How much charge puts ClC²²⁺'s 5gγ level at −7.03125?

An electron in ℝ³ has H = −½Δ − λ(17/r_A + 6/r_B) in atomic units, with A and B fixed 0.4 apart. 5gγ is the lowest level with axial angular momentum 4. We enclose the coupling λ at which its energy is −7.03125.

Bounds are rounded outwards (lower ones down, upper ones up), and the denominator ⟨P·WP⟩ is rounded down. Gaps come from the printed bounds.

Put ξ = (r_A+r_B)/0.4, η = (r_B−r_A)/0.4 and ψ = (x+iy)⁴e^(−0.75ξ)P(ξ,η), with AB along z. Times 2r_Ar_B, the equation becomes LP = λWP, with W = 9.2ξ + 4.4η ≥ 4.8 and
LP = −(ξ²−1)(P_ξξ − 1.5P_ξ) − 10ξ(P_ξ − 0.75P) − (1−η²)(P_ηη − 0.5625P) + 10ηP_η.
L is symmetric for the weight [(ξ²−1)(1−η²)]⁴e^(−1.5ξ), under which ξ and η are independent, with ⟨ξ⟩ = 13317/2147, ⟨ξ²⟩ = 90927/2147, ⟨η²⟩ = 1/11, ⟨η⁴⟩ = 3/143, ⟨η⁶⟩ = 1/143 and ⟨η⁸⟩ = 7/2431.

λ is the lowest eigenvalue of this problem, and Temple's bound needs a floor ρ under the second. The values of 1/λ are the eigenvalues of the attraction relative to −½Δ + 7.03125. For one charge Z they are (4/15)Z times 1/5 (once), 1/6, 1/7, …, from hydrogen's levels at m = 4. By Weyl's inequality, the sum's second is at most A's second plus B's first. So 1/λ₂ ≤ (68/15)(1/6) + (8/5)(1/5), and ρ = 225/242 will do. Adding the two top ones already gives λ ≥ 75/92.

L acts as
L(1) = 0.5625 + 7.5ξ − 0.5625η²,
L(η) = 10.5625η + 7.5ξη − 0.5625η³,
L(η²) = −2 + 22.5625η² + 7.5ξη² − 0.5625η⁴,
so P = 11 + 4η + η² has LP = 4.1875 + 82.5ξ + 42.25η + 30ξη + 16.375η² + 7.5ξη² − 2.25η³ − 0.5625η⁴ and WP = 101.2ξ + 48.4η + 36.8ξη + 17.6η² + 9.2ξη² + 4.4η³.
Then ⟨P·LP⟩/⟨P·WP⟩ ≈ 5868.7497/7139.0093, the mean, is between 0.822067 and 0.822068, so λ ≤ 0.822068. The residual f = LP − 0.82WP is
4.1875 − 0.484ξ + 2.562η − 0.176ξη + 1.943η² − 0.044ξη² − 5.858η³ − 0.5625η⁴.
Averaged over η, f² is about 19.19 − 4.289ξ + 0.2410ξ², and its exact coefficients give ⟨f²⟩ ≤ 2.80. The variance is at most ⟨f²/W⟩/⟨P·WP⟩, and W ≥ 4.8 puts that under 2.80/(4.8×7139.0093) ≤ 8.18×10⁻⁵. Temple's bound, mean − variance/(ρ − mean), is λ ≥ 0.822067 − 8.18×10⁻⁵/(225/242 − 0.822068) ≥ 0.82130.

Goerisch's device recovers what W ≥ 4.8 wastes: for any polynomial w, ⟨f²/W⟩ ≤ 2⟨fw⟩ − ⟨Ww²⟩ + ⟨(f−Ww)²⟩/4.8. From 0.584 at w = 0, the best w of degrees (0,1) in ξ and η gives 0.413 (λ ≥ 0.821529), (1,2) gives 0.136 (λ ≥ 0.821890), (1,4) gives 0.122 (λ ≥ 0.821908), (2,6) gives 0.0807 (λ ≥ 0.821962) and (4,8) gives 0.0701 (λ ≥ 0.821975).

At w = 0, dropping any term but the 11 from 11 + 4η + η² leaves [0.779, 0.825] without 4η and [0.8198, 0.8222] without η².

Lehmann's method maximizes Temple's bound over all P of given degrees in ξ and η, still with ρ = 225/242. The small w has the same degrees as P, and the large w, which the gap refers to, one more in ξ and two more in η. Each row raises whichever degree turns out to help more.
degrees | λ ≥ (small w) | λ ≥ (large w) | λ ≤ | gap/λ | time
(0,0) | 0.7819 | 0.8195 | 0.8242 | 0.57% | 2 ms
(0,1) | 0.82037 | 0.82183 | 0.82211 | 0.034% | 3 ms
(0,2) | 0.82158 | 0.82195 | 0.82207 | 0.015% | 4 ms
(1,2) | 0.821960 | 0.822020 | 0.822043 | 0.0028% | 10 ms
(2,2) | 0.8220111 | 0.8220339 | 0.8220405 | 0.00080% | 20 ms
(3,2) | 0.8220210 | 0.8220371 | 0.8220403 | 0.00039% | 40 ms
(3,3) | 0.8220364 | 0.8220385 | 0.8220400 | 0.00018% | 70 ms
(4,3) | 0.82203878 | 0.82203946 | 0.82203990 | 5.4×10⁻⁵% | 0.1 s
(5,3) | 0.82203943 | 0.82203972 | 0.82203989 | 2.1×10⁻⁵% | 0.2 s

By scaling, charges 17 and 6 at the distance 0.4λ have the energy (−7.03125)/λ². By the virial theorem, distance times energy falls as they part, so ClC²²⁺ at 0.4 has 5gγ below (−7.03125)/0.82204 ≤ −8.553.